Band minimum with Rashba spin–orbit coupling, in a square lattice with plane group p4mm

A spin-½ particle in the infinite plane has H = p² + 0.5 p₁σy − 0.5 p₂σx + V, where p₁ and p₂ are the components of −i∇ along ∇x and across it (on the side of ∇y), and

V = 0.2 C₁ + 0.2 C₂ − 0.2 C₃
C₁ = cos x + cos y
C₂ = cos x cos y
C₃ = cos 2x cos y + cos x cos 2y

Lengths are in units of a/2π and energies of (2πħ/a)²/2m, for a square of side a. Reciprocal vectors G = (h, j) have integer entries, and |G|² = h² + j². Bound its least energy E₁ over all Bloch vectors.

Bounds are rounded outwards (lower ones down, upper ones up), and squared distances are rounded up. Percentages come from the printed numbers.

Term by term V ≥ −(0.2×2 + 0.2×1 + 0.2×2) = −1, and subdividing the cell proves V ≥ v = −0.426. First bound E₀, the least energy of p² + V, whose eigenfunction is positive and so fully symmetric.

function | t = p² | mean square
f₁ = 1 | 0 | 1
f₂ = cos x + cos y | 1 | 1
f₃ = cos x cos y | 2 | 1/4
f₄ = cos 2x + cos 2y | 4 | 1
f₅ = cos 2x cos y + cos x cos 2y | 5 | 1/2
f₆ = cos 2x cos 2y | 8 | 1/4
f₇ = cos 3x cos y + cos x cos 3y | 10 | 1/2

C₁f₁ = f₂
C₂f₁ = f₃
C₃f₁ = f₅
Vf₁ = 0.2 f₂ + 0.2 f₃ − 0.2 f₅
C₁f₂ = f₁ + 2 f₃ + (1/2) f₄
C₂f₂ = (1/2) f₂ + (1/2) f₅
C₃f₂ = f₃ + (1/2) f₄ + f₆ + (1/2) f₇
Vf₂ = 0.2 f₁ + 0.1 f₂ + 0.2 f₃ + 0.1 f₅ − 0.2 f₆ − 0.1 f₇

Orthogonal to f₁ and f₂, p² + V ≥ t + v ≥ 2 − 0.426 = 1.574. So E = −0.045 is a lower bound if the Schur complement of p² + V − E on f₁ and f₂ is nonnegative. Each other function lowers that by at most the product of its couplings over t + v − E, which leaves [[a, b], [b, c]], with
a = 0.045 − 0.01/1.619 − 0.02/4.619 ≥ 0.0344
c = 1.145 − 0.01/1.619 − 0.005/4.619 − 0.01/7.619 − 0.005/9.619 ≥ 1.1359
|b| = |0.2 − 0.01/1.619 + 0.01/4.619| ≤ 0.196
As a > 0 and ac ≥ b², E₀ ≥ −0.045. From above, f₁ + u f₂ has energy (0.4 u + 1.1 u²)/(1 + u²), and u = −0.18 gives E₀ ≤ −0.035. More functions give −0.04322 ≤ E₀ ≤ −0.04321.

Without V the least energy is min [p² − 0.5 |p|] = −0.0625, so E₁ ≥ −0.4885. Multiplying the minimizing spinor plane wave by that eigenfunction gives E₁ ≤ E₀ − 0.0625 ≤ −0.1057. Completing squares, H = (p₁ + 0.25σy)² + (p₂ − 0.25σx)² − 0.125 + V. A gauge field, even a matrix one, can't bring the kinetic energy below that of the spinor's modulus, so this diamagnetic inequality gives E₁ ≥ E₀ − 0.125 ≥ −0.1683. Or give a share s of p² to the spin terms and the rest to V, and add the two parts' least energies. These rows include the best of s = 0.1, 0.2, …, 0.9:

s | spin part ≥ | lattice part ≥ | E₁ ≥
0.4 | −0.1563 | −0.0655 | −0.2218
0.6 | −0.1042 | −0.0875 | −0.1917
0.8 | −0.0782 | −0.1299 | −0.2081

V's symmetries, with the spin turned to match, and time reversal leave 1/8 of the zone, a triangle with corners Γ = (0, 0), X = (1/2, 0) and M = (1/2, 1/2). Keep 74 spinor waves, and use H ≥ p² − 0.5 |p| − 0.426 on the rest, with |p| ≥ |G| − max |k|, in a Schur complement at energy 0.5, to get a lower matrix. Cut the domain into cells, and let μ be the lower matrix's least eigenvalue at k, which is at most the lowest band there. For any point c, μ − |k − c|² is concave in k, so its least value at the corners bounds the whole cell. With rounded entries, eight triangles give E₁ ≥ −0.1166:

corners | μ there | c | squared distance to c | least difference
Γ, (1/4, 0), (1/8, 1/8) | −0.0523, −0.1094, −0.1053 | (0.2, 0.05) | 0.0425, 0.0050, 0.0113 | −0.1166
(1/8, 1/8), (3/16, 1/16), (1/4, 1/8) | −0.1053, −0.1073, −0.1100 | (0.21, 0.12) | 0.0073, 0.0039, 0.0017 | −0.1126
(1/8, 1/8), (1/4, 1/8), (1/4, 1/4) | −0.1053, −0.1100, −0.1031 | (0.21, 0.16) | 0.0085, 0.0029, 0.0097 | −0.1138
(3/16, 1/16), (1/4, 0), (1/4, 1/8) | −0.1073, −0.1094, −0.1100 | (0.25, 0.06) | 0.0040, 0.0036, 0.0043 | −0.1143
(1/4, 0), (3/8, 1/8), (1/4, 1/8) | −0.1094, −0.0920, −0.1100 | (0.25, 0.06) | 0.0036, 0.0199, 0.0043 | −0.1143
(1/4, 0), X, (3/8, 1/8) | −0.1094, −0.0508, −0.0920 | (0.28, 0.03) | 0.0018, 0.0493, 0.0181 | −0.1112
(1/4, 1/8), (3/8, 1/8), (1/4, 1/4) | −0.1100, −0.0920, −0.1031 | (0.25, 0.16) | 0.0013, 0.0169, 0.0081 | −0.1113
(1/4, 1/4), X, M | −0.1031, −0.0508, 0.0283 | (0.32, 0.18) | 0.0098, 0.0648, 0.1348 | −0.1156

Ritz's value at about (0.184, 0.182), found by the bisection below, gives E₁ ≤ −0.111034. The slack is the distance to the best upper bound, as a share of E₀ − E₁ ≈ 0.0678. Now bisect the worst cell repeatedly, each half keeping its parent's bound if that is better. Here the corner values and distances aren't rounded.

method | E₁ ≥ | slack | time
diamagnetic | −0.1683 | 84% | –
sharing, s = 0.6 | −0.1917 | 119% | –
one triangle | −0.1433 | 48% | 39 ms
eight triangles | −0.1153 | 6.3% | 0.3 s
30 triangles | −0.111131 | 0.14% | 1.3 s
120 triangles | −0.111039 | 0.0074% | 5.3 s

So −0.111039 ≤ E₁ ≤ −0.111034. At Γ the band is at least −0.0523, so the minimum isn't there. The spin terms gain between 1.08 and 1.09 times what they do without V. At other couplings:

spin–orbit terms times | E₀ − E₁ | without V | a near-best k
0.5 | [0.0166, 0.0167] | 0.0156 | (0.09, 0.09)
1 | [0.0678, 0.0679] | 0.0625 | (0.18, 0.18)
1.5 | [0.1594, 0.1595] | 0.1406 | (0.29, 0.29)